Frustrating spins 1/2 on a polyhedron of 10 triangles and 1 quadrilateral

All 8 sites have spin s = 1/2. H = Σ J Sᵢ·Sⱼ over 17 bonds:
J = 1 on 1–3, 2–3, 2–5, 3–4, 3–7, 3–8, 4–5, 5–6, 5–7, 5–8
J = x on 1–2, 1–4, 2–4, 4–7, 6–7, 6–8, 7–8
As x rises from 0, bound the first point x* at which the ground state's total spin changes.

Bounds are rounded outwards (lower ones down, upper ones up), and the intercepts and slopes of the states' lines are rounded up. Percentages come from the printed bounds.

Write H = A + xB. For x ≤ 0, Lieb–Mattis applies to the sublattices {1,2,4,6,7,8} and {3,5}, of spins 6×1/2 = 3 and 2×1/2 = 1, so S = 2. Let E be the lowest energy with S = 2, and F that of the other 4 sectors. Certified diagonalization (<0.1 s) gives, at x = 0:
S | multiplets | energy ≥ | slope ⟨B⟩ ≤
0 | 14 | −2.501 | −0.749
1 | 28 | −3.082 | 0.712
2 | 20 | −3.477 | 1.701
3 | 7 | −0.915 | 1.708
4 | 1 | 2.499 | 1.751

Split B into solvable pieces, with S(…) summing spins:
  0.5 S(1,2,4)² ≥ 0.5×(1/2)×(3/2) = 0.375; likewise S(6,7,8)²
  S₄·S₇ ≥ −(1/2)×(1/2 + 1) = −0.75
Subtract the squares' s(s+1) terms, 3×0.75 = 2.25. So B ≥ 2×0.375 − 0.75 − 2.25 = −2.25. By Weyl, F ≥ −3.082 − 2.25x while E's state at x = 0 gives E ≤ −3.476 + 1.701x, so x* ≥ 0.394/3.951 ≥ 0.0997.

E and F are concave, so they lie above their chords and below their states' lines ⟨A⟩ + x⟨B⟩. The spin holds while one of E's lines is under F's chords, and has changed once one of F's lines is under E's chords. A coarse scan first finds the spin changed at x = 0.5, so start there.
x = 0.5: E ≥ −2.635 with line −3.464 + 1.662x, and F ≥ −3.109 (S = 0) with line −2.383 − 1.451x.
  −3.476 + 1.701x minus F's chord is −0.394 at 0 and 0.4835 at 0.5, so x* ≥ 0.5×0.394/0.8775 ≥ 0.22.
  −2.383 − 1.451x minus E's chord is 1.094 at 0 and −0.4735 at 0.5, so x* ≤ 0.5×1.094/1.5675 ≤ 0.35.
x = 0.3: E ≥ −2.969 with line −3.473 + 1.682x, and F ≥ −2.941 (S = 1) with line −3.008 + 0.227x.
  [0, 0.3] is safe: at worst, at 0.3, −2.968 < −2.941.
  −3.473 + 1.682x minus F's chord is −0.0274 at 0.3 and 0.477 at 0.5, so x* ≥ 0.3 + 0.2×0.0274/0.5044 ≥ 0.3108.
  −3.008 + 0.227x minus E's chord is 0.0291 at 0.3 and −0.2595 at 0.5, so x* ≤ 0.3 + 0.2×0.0291/0.2886 ≤ 0.3202.
x = 0.325: E ≥ −2.9266 with line −3.4725 + 1.6799x, and F ≥ −2.9351 (S = 1) with line −2.9944 + 0.1829x.
  −3.4725 + 1.6799x minus F's chord is −0.02753 at 0.3 and 0.0085675 at 0.325, so x* ≥ 0.3 + 0.025×0.02753/0.0360975 ≥ 0.3190.
  −2.9944 + 0.1829x minus E's chord is 0.02947 at 0.3 and −0.0083575 at 0.325, so x* ≤ 0.3 + 0.025×0.02947/0.0378275 ≤ 0.3195.

So 0.3190 ≤ x* ≤ 0.3195. The width is 0.16% of the lower end, and Weyl's bound reached 31% of that end. To first order in x, S = 0 would cross at (−2.501 + 3.477)/(1.701 + 0.749) ≈ 0.398. Classical spins start to cant near 0.318. Further diagonalization finds a ground state with S = 1 at x = 0.321; S = 0 at x = 0.5, 1, 1.5, 2, 3, 5 and 10.